Relaxation rate of a birth–death process with cooperatively repressed production

A count n = 0, 1, 2, … rises by one at rate b(n) = 100/(n² + 4) (cooperatively repressed production) and falls by one at rate d(n) = 0.5n + 0.2n(n − 1) (decay + pairwise competition). Bound the generator's gap Δ, with no cut-off on n.

Bounds are rounded outwards (lower ones down, upper ones up), and the constant B in Hardy's inequality is rounded up. Percentages come from the printed bounds.

For any observable f, the differences f(n+1) − f(n) decay under a tridiagonal matrix whose row n is −d(n), a(n) = b(n) + d(n+1), −b(n+1). Constants drop out, so its lowest level is Δ. A positive trial vector with successive ratios v(n) gives Chen's Barta-type bound Δ ≥ inf κ(n), κ = a(n) − d(n)/v(n−1) − b(n+1)v(n).
With v = 1, κ = (4n⁵ + 13n⁴ + 46n³ + 77n² + 2120n + 1100)/[10(n² + 2n + 5)(n² + 4)], and runs 5.5, 8.4, 397/65, 4.39, 3.65, 100/29, 3.51, 3.72, …. Its least value is at n = 5, so Δ ≥ 100/29.
With v = 21/20, κ = (2n⁶ + 91n⁵ + 297n⁴ + 1009n³ + 631n² + 44580n + 18900)/[210(n² + 2n + 5)(n² + 4)], and runs 4.5, 7.80, 5.79, 4.27, 3.69, 3.63, 3.85, 4.21, …. Its least value is at n = 5, so Δ ≥ 3.63.

From π(n+1)/π(n) = b(n)/d(n+1), the equilibrium π runs 0.000061, 0.0030, 0.0435, 0.2015, 0.3523, 0.2710, 0.1038, 0.0218, 0.0027, …, with median 4. Hardy's inequality gives Δ ≥ 1/(4B), where B is the largest product of a tail's probability and the resistance Σ1/(πb) between it and the median. From the unrounded π, the largest on each side are 0.2481 × 0.6451 for n ≤ 3 and 0.3996 × 0.5677 for n ≥ 5. So Δ ≥ 1/(4 × 0.227) ≥ 1.10.

To force κ ≥ x, take p(n) = b(n+1)v(n) from the pivots p(n) = a(n) − x − b(n)d(n)/p(n−1):
n | b | d | a | p at x = 3.99, rounded down | at 4, up
0 | 25 | 0 | 25.5 | 21.51 | 21.5
1 | 20 | 0.5 | 21.4 | 16.94 | 16.94
2 | 12.5 | 1.4 | 15.2 | 10.17 | 10.17
3 | 100/13 | 2.7 | 786/65 | 6.06 | 6.051
4 | 5 | 4.4 | 11.5 | 3.879 | 3.865
5 | 100/29 | 6.5 | 361/29 | 2.68 | 2.65
6 | 2.5 | 9 | 14.4 | 2.014 | 1.91
7 | 100/53 | 11.9 | 4528/265 | 1.948 | 1.332
8 | 25/17 | 15.2 | 3463/170 | – | −0.4108
As p(7) ≥ b(8), continue with v = 1. Then κ(8 + j) − 3.99 ≥ (40j⁵ + 1331j⁴ + 16654j³ + 90571j² + 176264j + 2380)/[100(j² + 16j + 68)(j² + 18j + 85)] ≥ 0, so Δ ≥ 3.99. The pivot −0.4108 shows that a finite block has a level at or below 4, so Δ ≤ 4.

The same two tests, with x optimized:
pivots kept | tail v | Δ ≥ | Δ ≤ | width over the best upper bound | seconds
2 | 9/8 | 3.70 | 19.7 | 400% | 0.2
3 | 9/8 | 3.70 | 13.0 | 233% | 0.2
5 | 7/6 | 3.906 | 5.76 | 46% | 0.2
6 | 11/10 | 3.970 | 4.56 | 15% | 0.2
8 | 51/50 | 3.99688 | 4.015 | 0.45% | 0.2
9 | 1 | 3.99726 | 3.9987 | 0.036% | 0.2
11 | 1 | 3.99729 | 3.99730 | <0.001% | 0.2

So 3.99729 ≤ Δ ≤ 3.99730, a width of under 0.001% of the upper bound. Hardy reaches 28% of that bound, and v = 21/20 reaches 91%. The test function n has ⟨b⟩/Var n ≈ 5.16/1.27, about 1.02 times that bound (uncertified).